Five quantum particles joined as a network of 8 bonds: bounds from springs

Five distinguishable particles of mass 1, except that number 3 has mass 10, move in the two-dimensional continuum at zero total momentum. They are bonded along 12, 14, 15, 24, 25, 34, 35, 45, and H = Σpᵢ²/2mᵢ + Σ_bonds v(r), with ħ = 1. Bound the ground-state energy E for v = −1/√r and v = r.

Bounds are rounded outwards (lower ones down, upper ones up), and the constants in their formulas in the safe direction; error margins can move even an exact value by one in its last digit. Percentages come from the printed numbers.

If the kinetic energy is at least Σap², with each p conjugate to its bond, then E is at least the sum of the lowest levels e(a) of ap² + v. The naive split divides each particle's 1/2m equally among its bonds. Any springs kr²/2 on the bonds give a split that wastes nothing: if their ground state has ⟨r²⟩ = D on a bond, then a = kD²/2 and p = Σₗ⟨rₗ·r⟩pₗ/⟨r²⟩ (optimized Hall–Post). In the tables D, a and e are rounded down in turn, and sums count each bond of a row. For k = 1 the normal modes' z = ω² solve (z − 4)(z − 5)(5z² − 26z + 14) = 0, and are 0.610, 4, 4.59, 5, so Σω = ΣD ≈ 7.160.
bonds | naive a | D | a
12 | 1/6 + 1/6 = 1/3 | 0.99999 | 0.49999
14, 15, 24, 25 | 1/6 + 1/8 = 7/24 | 0.95876 | 0.45961
34, 35 | 1/40 + 1/8 = 3/20 | 0.71503 | 0.25563
45 | 1/8 + 1/8 = 1/4 | 0.89442 | 0.39999

For v = −1/√r, scaling gives e(a) ≥ −0.645655/a^(1/3). The best springs obey k ∝ 1/D^(5/4), solved by iteration (0.03 s) and rounded.
bond | naive e | e at k = 1 | tuned k | D | a | e
12 | −0.9312 | −0.8135 | 0.48 | 1.4002 | 0.4705 | −0.8302
14 (×4) | −0.9736 | −0.8367 | 0.54 | 1.2717 | 0.4366 | −0.8511
34 (×2) | −1.2152 | −1.0174 | 1 | 0.7747 | 0.3000 | −0.9645
45 | −1.0250 | −0.8763 | 0.66 | 1.0846 | 0.3881 | −0.8852
Summing over bonds gives E ≥ −8.2810 (naive), −7.0714 (k = 1) and −7.0488 (tuned k). Parabolas α + 0.366 kr²/2 that touch v lie above it, so envelope theory gives Σα + Σω ≤ −8.5964 + 5.6846 × √0.366, and E ≤ −5.1573. A Gaussian with variances sD has ⟨H⟩ ≤ 1.4212/s − 8.0350/s^(1/4), so E ≤ −6.7629 at s = 0.63. Write it as exp(−ρ²/4s). Any function of this hyperradius ρ sees at most −0.71060∇² − 12.962/√ρ in 8 dimensions, the operator that reproduces those terms, so E ≤ −6.8444. A sum of 50 Gaussians reaches −6.9153 (8.1 s).
Thus −7.0488 ≤ E ≤ −6.9153. Relative to the best upper bound, the three splits fall short by 20%, 2.3% and 1.9%, and the envelope misses by 25%. Tuning the springs closes 14% of the gap left at k = 1.

For v = r, scaling gives e(a) ≥ 1.73721 a^(1/3). The best springs obey k ∝ 1/√D, solved by iteration (0.04 s) and rounded.
bond | naive e | e at k = 1 | tuned k | D | a | e
12 | 1.204 | 1.37881 | 0.82 | 1.09764 | 0.49397 | 1.37325
14 (×4) | 1.152 | 1.34065 | 0.84 | 1.03906 | 0.45345 | 1.33463
34 (×2) | 0.923 | 1.10252 | 1 | 0.73219 | 0.26805 | 1.12010
45 | 1.094 | 1.27997 | 0.88 | 0.94915 | 0.39638 | 1.27611
Summing over bonds gives E ≥ 8.752 (naive), 10.22642 (k = 1) and 10.22808 (tuned k). Parabolas α + 1.23 kr²/2 that touch v lie above it, so envelope theory gives Σα + Σω ≤ 3.707 + 6.691 × √1.23, and E ≤ 11.128. A Gaussian with variances sD has ⟨H⟩ ≤ 1.6728/s + 9.7893 √s, so E ≤ 10.267 at s = 0.489. Functions of its hyperradius see at most −0.83640∇² + 3.5707 ρ in 8 dimensions, so E ≤ 10.254. A sum of 50 Gaussians reaches 10.245 (7.9 s).
Thus 10.22808 ≤ E ≤ 10.245. Relative to the best upper bound, the three splits fall short by 15%, 0.18% and 0.17%, and the envelope misses by 8.6%. Tuning the springs closes 9% of the gap left at k = 1.